Band bottom of a centred rectangular array of antidots with plane group cm

A particle in the infinite continuum has H = −∇²/(4π²) + V. The cell is spanned by perpendicular vectors of lengths 1 and 0.8, with the extra translation (1/2, 1/2). With centres in fractional coordinates, V = 15 in a disc of radius 0.11 centred at (0, 0); V = 15 in discs of radius 0.08 centred at (1/4, 0.2) and (1/4, 0.7); and V = 0 elsewhere. Bound its least energy E₀.

Bounds are rounded outwards (lower ones down, upper ones up), and each term in a sum's upper bound is rounded up. Percentage widths come from the printed numbers.

The discs fill f = 2×π×0.11²/0.8 ≈ 0.095033 and 4×π×0.08²/0.8 ≈ 0.10053 of the cell. So ⟨V⟩ ≈ 2.933, its variance is σ² ≈ 35.397, and 0 ≤ E₀ ≤ 2.94. Wave vectors are listed in the reciprocal basis, so exp(2πi G·r) is periodic for integers G = (h, j) with h + j even, and |G|² = h² + 1.5625j². The ground state is periodic, and every wave but the constant has kinetic energy t = |G|² ≥ 2.5625. Temple's bound fails, since 2.5625 doesn't exceed ⟨V⟩. Capping all those t at 2.5625 lowers H to 2.5625 + V minus 2.5625 times the projector on the constant. So E is a lower bound if 2.5625 + V − E is positive, with harmonic mean at least 2.5625. At E = 0.43 that mean is 1/(0.095033/17.1325 + 0.10053/17.1325 + 0.804437/2.1325) ≈ 2.573.

The Fourier coefficients are V(G) = Σ V f F S, where F = 2J₁(x)/x at x = 2π|G| × radius, and S is the mean of exp(−2πi G·r) over the centres. Let w sum |V(G)|² over a set of equivalent G, so that by Parseval the w total σ². Off the constant, H ≥ t, so by the Schur complement any E below 2.5625 with Σ w/(t − E) ≤ ⟨V⟩ − E is a lower bound. Try E = −0.88, with F and w calculated from unrounded values:

G | count | t | x | F | S | w | w/(t + 0.88) ≤
(1, 1) | 4 | 2.5625 | 1.11, 0.80 | 0.855, 0.921 | 1, 0 | 5.9363 | 1.725
(2, 0) | 2 | 4 | 1.38, 1.01 | 0.779, 0.879 | 1, −1 | 0.09180 | 0.019
(0, 2) | 2 | 6.25 | 1.73, 1.26 | 0.670, 0.815 | 1, −0.809 − 0.588i | 1.047 | 0.147
(2, 2) | 4 | 10.25 | 2.21, 1.61 | 0.501, 0.709 | 1, 0.809 + 0.588i | 11.559 | 1.039
(3, 1) | 4 | 10.5625 | 2.25, 1.63 | 0.489, 0.702 | 1, 0 | 1.9420 | 0.170
(1, 3) | 4 | 15.0625 | 2.68, 1.95 | 0.333, 0.594 | 1, 0 | 0.9027 | 0.057
(4, 0) | 2 | 16 | 2.76, 2.01 | 0.305, 0.573 | 1, 1 | 3.3721 | 0.200
(4, 2) | 4 | 22.25 | 3.26, 2.37 | 0.145, 0.444 | 1, −0.809 − 0.588i | 1.066 | 0.047

The remaining 9.48, or 27% of σ², has t ≥ 23.0625 and adds at most 0.396. The total, 3.800, is under ⟨V⟩ − E ≥ 3.813, so E₀ ≥ −0.88, which is worse than 0.43, and even than min V.

Now keep all waves below t = Λ, and write [g] for a function's matrix in them. Schur's bound subtracts ([V²] − [V]²)/(Λ − E) from [V]. Capping the kinetic energy at Λ replaces [V] by [1/(Λ + V − E)]⁻¹ − Λ + E, since a positive g is at least [1/g]⁻¹. Either way, E is a lower bound if t plus that matrix has no eigenvalue below E.

waves | Λ | Ritz (upper) | Schur | capped | width/(⟨V⟩ − E₀) | time
1 | 2.56 | 2.94 | −3.21 | 0.43 | 135% | 4 ms
9 | 10.25 | 1.33 | 0.06 | 0.92 | 22% | 5 ms
23 | 22.25 | 1.114 | 0.979 | 1.022 | 5.0% | 7 ms
67 | 56.25 | 1.090 | 1.055 | 1.060 | 1.6% | 19 ms
199 | 160 | 1.0809 | 1.0747 | 1.0750 | 0.32% | 0.1 s
593 | 478 | 1.0796 | 1.0782 | 1.0782 | 0.076% | 2.3 s

So 1.0782 ≤ E₀ ≤ 1.0796. The table's percentages take ⟨V⟩ − E₀ as 1.8534. From 67 waves on, the width falls about as Λ^−1.4. The Ritz state has kinetic energy 0.72, and 0.67% and 1.7% of its weight in the two sets of discs, which fill 9.5% and 10%.

Second-order perturbation theory has Σw/t ≈ 2.3166 + 0.0230 + 0.1675 + 1.1277 + 0.1839 + 0.0599 + 0.2108 + 0.0479, plus at most 0.412. Its energy, in [−1.62, −1.20], is provably too low.

At other strengths:

V scaled by | ⟨V⟩ | capped, one wave | E₀ from 199 waves
−1 | −2.93 | −13.02 | [−8.928, −8.898]
0.25 | 0.73 | 0.31 | [0.525, 0.527]
1 | 2.93 | 0.43 | [1.0750, 1.0809]
4 | 11.73 | 0.48 | [1.436, 1.460]